Electrons at fillings 1/6, 2/7 and 4/9 of graphene's N = 3 Landau level, above a metal gate

Spin-polarized electrons on the infinite plane are confined to graphene's N = 3 Landau level, with ν particles per flux quantum. Lengths are in magnetic lengths ℓ, and energies in e²/ℓ. A metal plane at distance 1.5 gives each charge an opposite image. The pair potential is v(r) = 1/r − 1/√(r² + 9), with transform v̂(k) = 2π(1 − exp(−3k))/k. The level's form factor is F = 1 − (5/4)x + (1/4)x² − (1/96)x³, with x = k². We bound ε, the least interaction energy per particle less the uniform mean field, in this projected model.

Bounds are rounded outwards: lower ones and their terms down, and upper ones (the trial states' energies) up. Gaps and percentages come from the printed numbers.

The guiding centres Rⱼ have a structure factor s = ⟨|Σⱼ exp(ik·Rⱼ)|²⟩/N ≥ 0, averaged over angles and without the mean density's peak. Write x = k² and [f] = ∫s f exp(−x/2) dx. A particle has on average aₘ = 2ν − 2(−1)ᵐ + [Lₘ] ≥ 0 partners of relative angular momentum m, with Laguerre's Lₘ(x). The statistics make aₘ = 0 for even m. With U = (1 − (5/4)x + (1/4)x² − (1/96)x³)² v̂/(4π), ε = ε₀ + [U]/2, where ε₀ = −½∫U exp(−x/2) dx = −0.197749, rounded down. Since s ≥ 0, any W ≤ U has [W] ≤ [U]. A certificate is a W whose moment the constraints bound from below. Interval arithmetic proves each inequality for all x > 0.

Those are the pair constraints. For three-fermion operators O, ⟨O†O + OO†⟩ ≥ 0 gives matrix conditions on the same unknowns. T2 is for a pair with odd m and a hole with angular momentum j about it, up to some m + j. Its diagonal is aₘ/4 + [ψ] ≥ 1, where ψ = 2(i!/(i + l)!) xˡ Lᵢ⁽ˡ⁾(x)² exp(−x/2), i = min(m, j) and l = |m − j|. T1 is for three particles, up to some total angular momentum, and starts with 3a₁ + a₃ ≥ 16 − 16/(3ν).

ν = 1/6.
W = 0.0734L₀ + 0.0275L₂ + 0.0202L₃ + 0.0392L₄ + 0.0373L₅ + 0.0202L₆ + 0.0048L₇ = 0.2226 − 0.6137x + 1.1001x²/2 − 1.122x³/6 + 0.6967x⁴/24 − 0.2593x⁵/120 + 0.0538x⁶/720 − 0.0048x⁷/5040 ≤ U

x | 0.5 | 1.1 | 2 | 4.2 | 7 | 9.9 | 15
U | 0.1184 | 0.0034 | 0.1186 | 0.0911 | 0.1624 | 1.449 | 1.443
W | 0.0316 | 0.0033 | 0.0994 | 0.0907 | 0.1267 | 1.444 | 0.7817

So [W] = 0.196 − 0.4452ν + 0.0202a₃ + 0.0373a₅ + 0.0048a₇, and ε ≥ −0.19775 + 0.06090 = −0.13685.

ν = 2/7.
W = 0.0661L₀ + 0.0268L₂ + 0.0169L₃ + 0.0351L₄ + 0.0331L₅ + 0.0174L₆ + 0.0032L₇ = 0.1986 − 0.537x + 0.9473x²/2 − 0.9483x³/6 + 0.5736x⁴/24 − 0.2047x⁵/120 + 0.0398x⁶/720 − 0.0032x⁷/5040 ≤ U

x | 0.5 | 1.1 | 2 | 4.9 | 7 | 10.9 | 15
U | 0.1184 | 0.0034 | 0.1186 | 0.0273 | 0.1624 | 1.949 | 1.443
W | 0.0302 | 0.0030 | 0.0861 | 0.0266 | 0.1318 | 1.944 | 1.033

So [W] = 0.1844 − 0.3972ν + 0.0169a₃ + 0.0331a₅ + 0.0032a₇, and ε ≥ −0.19775 + 0.03545 = −0.16230.

ν = 4/9. Use T2 for m = 1 and j = 1, with ψ = 2(1 − x)² exp(−x/2). The optimum with pair constraints alone violates it, with a₁/4 + [ψ] = 0.828.
W = 0.03574L₀ + 0.00917L₁ + 0.01534L₂ + 0.02157L₄ + 0.02413L₅ + 0.01302L₆ + 0.00155L₇ + 0.03668ψ = 0.12052 − 0.33575x + 0.61391x²/2 − 0.64223x³/6 + 0.39177x⁴/24 − 0.1348x⁵/120 + 0.02387x⁶/720 − 0.00155x⁷/5040 + 0.03668ψ ≤ U

x | 0.5 | 1 | 2 | 4 | 5.4 | 7 | 13
U | 0.1184 | 0.0001 | 0.1186 | 0.1108 | 0.0022 | 0.1624 | 2.348
W | 0.0313 | −0.0001 | 0.0748 | 0.0870 | 0.0021 | 0.1372 | 2.345

So [W] = 0.13832 − 0.24104ν + 0.02413a₅ + 0.00155a₇ + 0.03668(a₁/4 + [ψ] − 1), and ε ≥ −0.19775 + 0.01559 = −0.18216.

Upper bounds come from Hartree–Fock states. Uniform occupation gives νε₀, and each density wave adds its direct energy less its exchange. Each crystal starts as named and is iterated towards self-consistency, which changes its pattern where marked.

State | ν = 1/6 | ν = 2/7 | ν = 4/9
uniform occupation | −0.0329 | −0.0564 | −0.0878
stripes | −0.0994 (period 6.4) | −0.1260 (period 6.5) | −0.1489 (period 6.7)
triangular Wigner crystal | −0.1139 | −0.0986 | −0.1198
triangular crystal of 2-particle bubbles | −0.1029 | −0.1351 | −0.1301
triangular crystal of 3-particle bubbles | −0.0591 | −0.1307 | −0.1468
triangular crystal of 4-particle bubbles | −0.1106 (relaxed to another pattern) | −0.1031 | −0.1464
triangular crystal of 5-particle bubbles | – | −0.0705 | −0.1381

Optimized lower bounds follow, first from the pair constraints up to a given m, and last with one group of them left out.

Constraints | ν = 1/6 | ν = 2/7 | ν = 4/9 | Time
s ≥ 0 alone | −0.1978 | −0.1978 | −0.1978 | –
m ≤ 1 | −0.1978 | −0.1978 | −0.1978 | 0.1 s
m ≤ 3 | −0.1978 | −0.1978 | −0.1978 | 0.1 s
m ≤ 5 | −0.1765 | −0.1857 | −0.1936 | 0.07 s
m ≤ 7 | −0.1364 | −0.1618 | −0.1842 | 0.1 s
m ≤ 11 | −0.1331 | −0.1608 | −0.1827 | 0.1 s
m ≤ 15 | −0.1330 | −0.1607 | −0.1826 | 0.2 s
m ≤ 19 | −0.1328 | −0.1606 | −0.1826 | 0.1 s
pairs and T1 to 15 | −0.1328 | −0.1606 | −0.1709 | 0.3 s
pairs and T2 to 4 | −0.1328 | −0.1606 | −0.1811 | 0.2 s
pairs and T2 to 10 | −0.1324 | −0.1562 | −0.1709 | 0.4 s
pairs and T1 to 15 and T2 to 16 | −0.1318 | −0.1557 | −0.1675 | 1.7 s
m ≤ 19 without the statistics' zeros | −0.1328 | −0.1609 | −0.1837 | –
m ≤ 19 without aₘ ≥ 0 | −0.1961 | −0.1963 | −0.1966 | –

With gaps relative to the best trial state's gain over uniform occupation:
At ν = 1/6, −0.1318 ≤ ε ≤ −0.1139 (22%); T1 and T2 close 5.3% of the gap that pairs leave.
At ν = 2/7, −0.1557 ≤ ε ≤ −0.1351 (26%); T1 and T2 close 19% of the gap that pairs leave.
At ν = 4/9, −0.1675 ≤ ε ≤ −0.1489 (30%); T1 and T2 close 45% of the gap that pairs leave.

The first amplitudes at the relaxations' optima are uncertified, and 0 means under 0.0005.

m | 1 | 3 | 5 | 7
pseudopotential Vₘ | 0.134 | 0.117 | 0.107 | 0.0537
ν = 1/6: aₘ with pair constraints | 0.06 | 0 | 0 | 0
with T1 and T2 | 0.06 | 0 | 0 | 0
in the best trial state | 0.003 | 0.05 | 0.28 | 0.81
ν = 2/7: aₘ with pair constraints | 1.12 | 0 | 0 | 0
with T1 and T2 | 1.19 | 0 | 0 | 0.79
in the best trial state | 1.01 | 0.14 | 0.59 | 1.18
ν = 4/9: aₘ with pair constraints | 2.11 | 0.60 | 0 | 2.55
with T1 and T2 | 1.76 | 1.04 | 0.51 | 2.48
in the best trial state | 1.87 | 1.08 | 1.17 | 1.52